Foreseeing from small pieces where a 2-RDM bound needs help: one C–C π bond and two C–H σ bonds of vinylsilane

Vinylsilane (C₂H₆Si, SMILES C=C[SiH3], with its heavy atoms numbered from the left). Bond lengths in Å: C1–C2 1.32; C1–H4 1.08; C2–H6 1.09. We keep 6 electrons in 6 localized RHF/6-31G* orbitals, and freeze the other 26. Filled in the mean field: 1 = σ(C1–H4), 2 = σ(C2–H6), 3 = π(C1–C2). Empty: 4 = π*(C1–C2), 5 = σ*(C1–H4), 6 = σ*(C2–H6).

H = Σ h_pq E_pq + ½ Σ (pq|rs)(E_pq E_rs − δ_qr E_ps), where E_pq = a_p†a_q + b_p†b_q, and a and b annihilate up and down electrons. Our bounds are for this finite model, defined by these rounded integrals, with h_pq = h_qp, (pq|rs) = (qp|rs) = (rs|pq) and all others zero. Repulsion integrals under 3 were replaced by their mean field. All energies are in millihartree.
h11 = −2592, h22 = −2581, h33 = −2258, h44 = −2064, h55 = −1677, h66 = −1683, h12 = −32, h15 = −192, h16 = 6, h25 = 4, h26 = −187, h34 = 3, h56 = −46
(11|11) = 701, (11|22) = 249, (11|33) = 362, (11|44) = 398, (11|55) = 647, (11|66) = 248, (22|22) = 691, (22|33) = 368, (22|44) = 395, (22|55) = 248, (22|66) = 643, (33|33) = 446, (33|44) = 461, (33|55) = 363, (33|66) = 371, (44|44) = 504, (44|55) = 400, (44|66) = 399, (55|55) = 649, (55|66) = 249, (66|66) = 650
(13|13) = 16, (14|14) = 25, (15|15) = 157, (23|23) = 16, (24|24) = 23, (26|26) = 157, (34|34) = 133, (35|35) = 11, (36|36) = 11, (45|45) = 19, (46|46) = 18
(11|12) = −5, (11|15) = 6, (11|16) = −20, (11|25) = 11, (11|26) = 25, (11|34) = 109, (11|56) = −9, (22|12) = −4, (22|15) = 27, (22|16) = 10, (22|25) = −21, (22|26) = 3, (22|34) = −107, (22|56) = −9, (33|12) = 4, (33|15) = 72, (33|26) = 73, (33|34) = −5, (33|56) = −8, (44|12) = 3, (44|15) = 88, (44|26) = 87, (44|56) = −12, (55|12) = −4, (55|15) = −6, (55|16) = −17, (55|25) = 13, (55|26) = 28, (55|34) = 106, (55|56) = −8, (66|12) = −3, (66|15) = 29, (66|16) = 11, (66|25) = −18, (66|26) = −5, (66|34) = −107, (66|56) = −9
(12|15) = 5, (12|26) = 5, (13|14) = 19, (13|35) = 11, (13|45) = 15, (14|24) = −3, (14|35) = 14, (14|45) = 19, (14|46) = −3, (15|26) = 13, (15|34) = 36, (15|56) = −7, (16|34) = −8, (23|24) = −18, (23|36) = 12, (23|46) = −14, (24|36) = −14, (24|46) = 18, (25|34) = 9, (26|34) = −37, (26|56) = −8, (35|45) = 14, (36|46) = −14

We want to raise a lower bound on the energy E of the lowest singlet. In a large molecule, trying every condition would be too slow. Can small pieces of it, as in the method of increments, tell us which to add? The variational 2-RDM (two-electron reduced density matrix) lower bound, or bootstrap, is a semidefinite program. Its unknowns are the one- and two-body moments (expectation values), and it minimizes ⟨H⟩ under conditions that the true state meets. The moments that it finds, the minimizer, need not be those of any state. They can be taken real, and averaged over spin rotations and the changes of orbitals' signs that leave H unchanged. We start with the sum rules ⟨N⟩ = 6, ⟨E_pq N⟩ = 6⟨E_pq⟩ and ⟨S²⟩ = 0, and with ⟨O†O⟩ ≥ 0 for every O that removes two electrons (the P condition), adds two (Q) or moves one (G). At each step we try several further conditions, and keep the cheapest that gains at least two thirds as much as the best.

For orbital 1, say, α1 = a1†a1, β1 = b1†b1, α1′ = 1 − α1, n1 = E11, m1 = 2 − n1, S1 is its spin, and z1, s1 and d1 project on zero, single and double occupation. A configuration lists the number of electrons in each orbital. The upper bound comes from a truncated configuration-interaction (CI) trial state, here CI with a fixed number of electrons in each group of orbitals (2 in {1,5}, 2 in {2,6}, 2 in {3,4}), at −9229.752. Its main configurations, with their weights rounded down, are 222000 94.7%, 220200 3.3%, 202002 0.71%, 022020 0.70%, 211101 0.17%, 121110 0.17%. We build several such states with the help of full CI, which is affordable here, and pick one with a small error. Full CI also guides the search, by showing how much is left to gain. Numbers are computed in floating point unless they are called proved. Proved bounds are rounded outwards. Unproved energies and gains can be off by 1 in their last digit, as we round them so that they add up. Working uses the printed numbers, an expectation value given without working uses the unrounded moments, and a 0 may be a small number rounded.

We group each empty orbital with the filled one with which it has the largest exchange integral (pq|pq), which gives {1,5}, {2,6} and {3,4}. A piece is a few of these groups, with the other orbitals frozen at their mean-field occupations. P, Q and G are exact for two electrons or two holes, so the error starts with pairs of groups. We compare them with the lowest singlet of each such piece that has two to four empty orbitals.
piece | filled orbitals | largest integral that excites both | gap
{1,2,5,6} | σ(C1–H4) and σ(C2–H6) | (15|26) = 13 | 0.009
{1,3,4,5} | σ(C1–H4) and π(C1–C2) | (15|34) = 36 | 1.608
{2,3,4,6} | σ(C2–H6) and π(C1–C2) | (26|34) = −37 | 1.559
If these errors simply added, the whole bound's would be 3.176.

Step 1. P, Q and G give −9235.039, which leaves a gap of 5.287. We show a few of the moments, rounded, in units of 10⁻⁴. We mostly pick ones that differ a lot from the trial state's, or that a test below depends on.
moment | meaning | trial state | minimizer
z1 | σ(C1–H4) empty | 74 | 94
m1n4 | holes in σ(C1–H4) times electrons in π*(C1–C2) | 30 | 120
n4n6 | electrons in π*(C1–C2) times electrons in σ*(C2–H6) | 30 | 119
S1·S4 | spin correlation of σ(C1–H4) and π*(C1–C2) | 3 | 6
E51² | a pair from σ(C1–H4) to σ*(C1–H4) | −1717 | −1838
E62² | a pair from σ(C2–H6) to σ*(C2–H6) | −1729 | −1846
E31E54 | electrons from σ(C1–H4) to π(C1–C2) and from π*(C1–C2) to σ*(C1–H4) | −218 | −313
Against the trial state, the minimizer changes the terms of H that move no electrons by +6.05. Among the others, it saves most on moving a pair from σ(C1–H4) to σ*(C1–H4) (−1.91), then a pair from σ(C2–H6) to σ*(C2–H6) (−1.85), then a pair from σ(C1–H4) to π*(C1–C2) (−1.36).
With K = n4 + n5 + n6 electrons excited, ⟨K(K − 1)⟩/⟨K⟩ would be 1 for double excitations alone. It is 1.05 in the trial state and 1.49 in the minimizer, whose excitations come in larger bunches.

To find the numbered tests, we scan thousands of simple inequalities at the minimizer, and pick a few that it breaks, favouring short ones with a large estimated gain.

(1) The spin of π*(C1–C2) can couple to σ(C1–H4) only while that holds one electron, and S1·S4 is −¾ in a singlet and ¼ in a triplet. So S1·S4 ≤ ¼ s1.
⟨¼ s1 − S1·S4⟩ = ¼(4) − 6 = −5, which is impossible. The trial state gives 1.9.

Erdahl's T2 condition is ⟨O†O + OO†⟩ ≥ 0 for any sum O of products of a creator followed by two annihilators. The three-body terms cancel.
(2) This tests the amplitude for moving two electrons from σ(C1–H4) and π*(C1–C2) to π(C1–C2) and σ*(C1–H4) with the T2 operators u = b1†a1a5, v = b1†a3a4 and w = b3†a1a4, writing (u,v) for ⟨u†v + vu†⟩.
(u,u) = ⟨α1β1′α5 + α1′β1α5′⟩ = ⟨α1′ − α1′β1′ − α1′α5 + β1′α5⟩ = 96 − 94 − 96 + 94 = 0
(v,v) = ⟨β1′α3α4 + β1α3′α4′⟩ = ⟨α3′ − β1′α3′ + β1′α4 − α3′α4⟩ = 384 − 31 + 32 − 384 = 1
(w,w) = ⟨α1β3′α4 + α1′β3α4′⟩ = ⟨α1′ − α1′β3′ − α1′α4 + β3′α4⟩ = 96 − 31 − 28 + 375 = 412
(u,v) = ⟨a1†a5†a4a3⟩ = 0
(u,w) = ⟨−a5†b3†b1a4⟩ = 79
(v,w) = ⟨−a3†b3†b1a1⟩ = −31
For O = 6u − 2v − w, (O,O) = 36(0) + 4(1) + 412 − 24(0) − 12(79) + 4(−31) = −656, which is impossible. The trial state gives 82.

T1 is like T2, but for products of three annihilators. Braces limit O to some orbitals. Doublet or quartet limits O to that spin. We can ask that a few orbitals have a positive reduced density matrix, with only the electron numbers and spins that the other orbitals can complete. Its higher moments are new unknowns, shared with any other condition on those orbitals.
A condition's cost is its number of Lagrange multipliers: one for an equation or inequality, and r(r + 1)/2 for each spin block with r rows, which makes 2034 for P, Q and G. Its gain is the rise in the bound when we add it and solve again. Its gain in its piece is defined in the same way, for the piece made of its own orbitals, with the conditions kept so far that lie there.
condition | cost | gain in its piece | gain
T1 on {1,2,5,6} | 220 | 0.008 | 0.755
T1 on {1,3,4,5} | 220 | 1.566 | 1.574
quartet T2 on {1,2,5,6} | 300 | 0.008 | 0.603
quartet T2 on {1,3,4,5} | 300 | 1.566 | 1.564
quartet T2 on {2,3,4,6} | 300 | 1.516 | 1.501
density matrix of {2,3,4,6} | 860 | 1.559 | 1.573
We keep T1 on {1,3,4,5}, and the gap falls to 3.713.

Step 2.
moment | meaning | trial state | minimizer
z2 | σ(C2–H6) empty | 75 | 96
m1m2 | holes in σ(C1–H4) times holes in σ(C2–H6) | 4 | 83
m1n6 | holes in σ(C1–H4) times electrons in σ*(C2–H6) | 4 | 88
m3n6 | holes in π(C1–C2) times electrons in σ*(C2–H6) | 30 | 113
E62² | a pair from σ(C2–H6) to σ*(C2–H6) | −1729 | −1850
⟨K(K − 1)⟩/⟨K⟩ is 1.40, against 1.05 in the trial state.

The negative eigenvalues of the whole T1 matrix, over spin orbitals, add up to −731 in those units, with most weight on products of the orbitals 246 (13%), 236 (12%), 234 (7%) and 346 (7%). Those of T2 add up to −3564, led by 3†26 (5%), 4†26 (5%), 4†34 (4%) and 2†24 (4%).

(3) This tests the amplitude for moving two electrons from σ(C2–H6) and π*(C1–C2) to π(C1–C2) and σ*(C2–H6) with the T2 operators u = b2†a2a6, v = b2†a3a4 and w = b3†a2a4.
(u,u) = ⟨α2β2′α6 + α2′β2α6′⟩ = ⟨α2′ − α2′β2′ − α2′α6 + β2′α6⟩ = 98 − 96 − 97 + 95 = 0
(v,v) = ⟨β2′α3α4 + β2α3′α4′⟩ = ⟨α3′ − β2′α3′ + β2′α4 − α3′α4⟩ = 377 − 31 + 32 − 372 = 6
(w,w) = ⟨α2β3′α4 + α2′β3α4′⟩ = ⟨α2′ − α2′β3′ − α2′α4 + β3′α4⟩ = 98 − 31 − 29 + 365 = 403
(u,v) = ⟨a2†a6†a4a3⟩ = 1
(u,w) = ⟨−a6†b3†b2a4⟩ = −79
(v,w) = ⟨−a3†b3†b2a2⟩ = −33
For O = 6u + v + w, (O,O) = 36(0) + 6 + 403 + 12(1) + 12(−79) + 2(−33) = −593, which is impossible. The trial state gives 73.

(4) This tests the amplitude for moving two electrons from σ(C2–H6) and π*(C1–C2) to π(C1–C2) and σ*(C2–H6) with the T1 operators u = a2b3a6, v = a3b3a4 and w = a2b2a4.
(u,u) = ⟨α2β3α6 + α2′β3′α6′⟩ = ⟨α6 + α2′β3′ − α2′α6 − β3′α6⟩ = 98 + 31 − 97 − 30 = 2
(v,v) = ⟨α3β3α4 + α3′β3′α4′⟩ = ⟨α4 + α3′β3′ − α3′α4 − β3′α4⟩ = 379 + 360 − 372 − 365 = 2
(w,w) = ⟨α2β2α4 + α2′β2′α4′⟩ = ⟨α4 + α2′β2′ − α2′α4 − β2′α4⟩ = 379 + 96 − 29 − 32 = 414
(u,v) = ⟨a2†a6†a4a3⟩ = 1
(u,w) = ⟨a6†b3†b2a4⟩ = 79
(v,w) = ⟨a3†b3†b2a2⟩ = 33
For O = 6u + 2v − w, (O,O) = 36(2) + 4(2) + 414 + 24(1) − 12(79) − 4(33) = −562, which is impossible. The trial state gives 75.

T2′ extends T2 by letting each of its two squares add its own single annihilators, on any of the same orbitals, to O.
condition | cost | gain in its piece | gain
T1 on {1,2,5,6} | 220 | 0.008 | 0.454
density matrix of {1,3,4,5} | 860 | 0.042 | 0.066
density matrix of {2,3,4,6} | 860 | 1.559 | 1.426
T2′ on {1,2,5,6} | 2928 | 0.009 | 0.579
T2′ on {2,3,4,6} | 2928 | 1.557 | 1.301
We keep the density matrix of {2,3,4,6}, and the gap falls to 2.287.

Step 3.
moment | meaning | trial state | minimizer
d6 | σ*(C2–H6) doubly occupied | 75 | 80
m1n6 | holes in σ(C1–H4) times electrons in σ*(C2–H6) | 4 | 91
n5n6 | electrons in σ*(C1–H4) times electrons in σ*(C2–H6) | 4 | 91
E65 | an electron from σ*(C1–H4) to σ*(C2–H6) | 0 | 37
E52E43 | electrons from σ(C2–H6) to σ*(C1–H4) and from π(C1–C2) to π*(C1–C2) | 0 | −493
⟨K(K − 1)⟩/⟨K⟩ is 1.29, against 1.05 in the trial state.

(5) This tests the amplitude for moving an electron from σ*(C1–H4) to σ*(C2–H6) with the T2 operators u = b6†a4a6, v = b5†a4a6 and w = b6†a4a5.
(u,u) = ⟨α4α6β6′ + α4′α6′β6⟩ = ⟨β6 + α4α6 − α4β6 − α6β6⟩ = 91 + 8 − 18 − 80 = 1
(v,v) = ⟨α4β5′α6 + α4′β5α6′⟩ = ⟨β5 − α4β5 + α4α6 − β5α6⟩ = 88 − 20 + 8 − 24 = 52
(w,w) = ⟨α4α5β6′ + α4′α5′β6⟩ = ⟨β6 + α4α5 − α4β6 − α5β6⟩ = 91 + 11 − 18 − 24 = 60
(u,v) = ⟨b6†b5 − b6†b5α4 − b6†b5α6⟩ = 19 − (−1) − 9 = 11
(u,w) = ⟨a6†a5α4 − a6†a5β6⟩ = −7 − 9 = −16
(v,w) = ⟨−a6†b6†b5a5⟩ = 7
For O = 5u − v + w, (O,O) = 25(1) + 52 + 60 − 10(11) + 10(−16) − 2(7) = −147, which is impossible. The trial state gives 186.

condition | cost | gain in its piece | gain
T1 on {1,2,5,6} | 220 | 0.008 | 0.265
density matrix of {1,2,5,6} | 860 | 0.009 | 0.938
T2′ on {1,3,4,5} | 2928 | 0.040 | 0.034
T2′ on {2,3,4,6} | 2928 | 0.000 | 0.000
The last addition has cut the gain of T2′ on {2,3,4,6} from 1.301 to 0.000. We keep the density matrix of {1,2,5,6}, and the gap falls to 1.349.

At two of the three steps, a condition with the largest gain in its piece also gained most in the whole. But at one of those steps it shared that largest gain with one that did worse in the whole. These three additions cost 1940. Leaving out each addition in turn would lose 1.111, 1.180 and 0.938. For comparison, P, Q and G would leave 1.299 with all of T1 at a cost of 2695, or 0.923 with all of T2′ at a cost of 30201.

For the conditions that we kept, the Lagrange multipliers write H as a constant plus terms with nonnegative expectation values (a sum-of-squares certificate, too long to print). Rounding them and the trial state, checking in exact arithmetic and rounding the result outwards proves −9231.102 ≤ E ≤ −9229.752.
Evaluating the certificate in the trial state shows where the remaining gap is, rounded so as to add up: 0.065 in P, 0.252 in Q, 0.396 in G, 0.220 in T1 on {1,3,4,5}, 0.208 in the density matrix of {2,3,4,6} and 0.208 in the density matrix of {1,2,5,6}. Full CI gives −9230.629, so 0.877 of the gap is the trial state's own error.